One electron on the bare nuclei of C₄H₈Si (SMILES C=CC(=C)[SiH3])

The 13 nuclei of C₄H₈Si are fixed by this idealized Z-matrix, in bohr and degrees:
C1
C2 C1 2.55
C3 C2 2.75 C1 129
C4 C3 2.55 C2 119 C1 180
Si5 C3 3.55 C2 121 C1 0
H6 C1 2.05 C2 124 C3 0
H7 C1 2.05 C2 120 C3 180
H8 C2 2.05 C1 116 H6 180
H9 C4 2.05 C3 122 C2 180
H10 C4 2.05 C3 122 C2 0
H11 Si5 2.8 C3 110 C2 −60
H12 Si5 2.8 C3 110 C2 60
H13 Si5 2.8 C3 110 C2 180
One nonrelativistic electron in ℝ³ has H = −½Δ − Σ Zᵢ/rᵢ in atomic units. We enclose the deepest levels of this ion, C₄H₈Si⁴⁵⁺.

Bounds are rounded outwards (lower ones down, upper ones up). Percentages come from the printed numbers.

Near a nucleus Z, the other 12 attract by Φ + U₁ + U₂ + …, where the multipole Uₗ has the angular mean square (Mₗrˡ)²/(2l+1), so M₁ is the field. Its 1s level should be near e = −Z²/2 − Φ. Distances are shown rounded, but all sums use them unrounded.
Si5: Φ = 6/6.27 + 6/5.50 + 6/3.55 + 6/5.31 + 1/5.66 + 1/8.32 + 1/7.33 + 1/5.57 + 1/7.24 + 3×1/2.8 ≈ 6.691, so e ≈ −104.691. The fields, 0.48 from C3, 0.21 from C4, 0.20 from C2, 0.15 from C1 and 8 more, combine to M₁ = 0.906; M₂ = 0.158 and M₃ = 0.071.

Cutting space into disjoint balls and their exterior, with Neumann conditions, lowers every level. For a nucleus alone in a ball of radius d, the slopes of hydrogen's regular s and p solutions at Zd give floors, in units of Z²: Si (d = 1) has its first two levels above −0.501×196 and −0.127×196; C (d = 0.7) has no level under −0.522×36; H (d = 0.6) has no level under −2.557. In Si5's ball the others attract by at most Σ Z/(distance − 1) ≈ 6/5.27 + 6/4.50 + 6/2.55 + 6/4.31 + 1/4.66 + 1/7.32 + 1/6.33 + 1/4.57 + 1/6.24 + 3×1/1.8, which rounds up to 8.8. The exterior's potential is harmonic, so it is lowest on some ball's surface. For each ball, here are that attraction, the floors under its first two levels, and the floor under the potential on its surface.
ball | others | first | second | surface
C1 | 10.8 | −29.6 | – | −19.4
C2 | 12.9 | −31.7 | – | −21.5
C3 | 14.5 | −33.3 | – | −23.1
C4 | 11.3 | −30.1 | – | −19.9
Si5 | 8.8 | −107.0 | −33.7 | −22.8
H8 (the worst H) | 12.5 | −15.1 | – | −14.2
So at most one level lies under ρ = −33.7, set by Si5's second level, and the ground energy is at least −107, against −1058 for the united atom. The balls tried give no ρ a full hartree above the 1s levels of C, so those aren't enclosed.

With that count, Temple's lower bound lies about σ²/(−33.7 − e) under the energy of a trial function with variance σ². A plain 1s has σ² ≈ M₁²/Z² + 9M₂²/2Z⁴ + 45M₃²/Z⁶. The factor 1 + Σ Uₗ(1/(lZ²) + r/((l+1)Z)), over l ≤ L, cancels those multipoles and gains about 9M₁²/4Z⁴ + 15M₂²/2Z⁶ + 525M₃²/8Z⁸.
Si5: σ² ≈ 0.906²/196 + 0.158²/8537 + 0.071²/167323 ≈ 0.0042, and with every remainder bounded it is at most 0.0042, costing 0.0042/71.0 = 5.9×10⁻⁵. Polarizing gains 4.8×10⁻⁵ + 2.5×10⁻⁸ + 2.2×10⁻¹⁰, and leaves σ² ≤ 3.3×10⁻⁶, 4.9×10⁻⁸, 1.7×10⁻⁸ for L = 1, 2, 3.

Temple's and Ritz's bounds take 0.1 s of interval arithmetic. The table has the level's enclosure without polarization, its widths before rounding as L grows, and the best enclosure.
level | near | L=0 | widths at L=1, 2, 3 | best | width/Φ
1 | Si5 | [−104.691129, −104.691069] | 5×10⁻⁸, 7×10⁻¹⁰, 2×10⁻¹⁰ | [−104.691117705, −104.691117704] | 1×10⁻⁸%

To more digits Si5's e is in [−104.6910696, −104.6910695], so level 1 lies between 4.81×10⁻⁵ and 4.83×10⁻⁵ below it. The balls' −107 was 2.2% too low.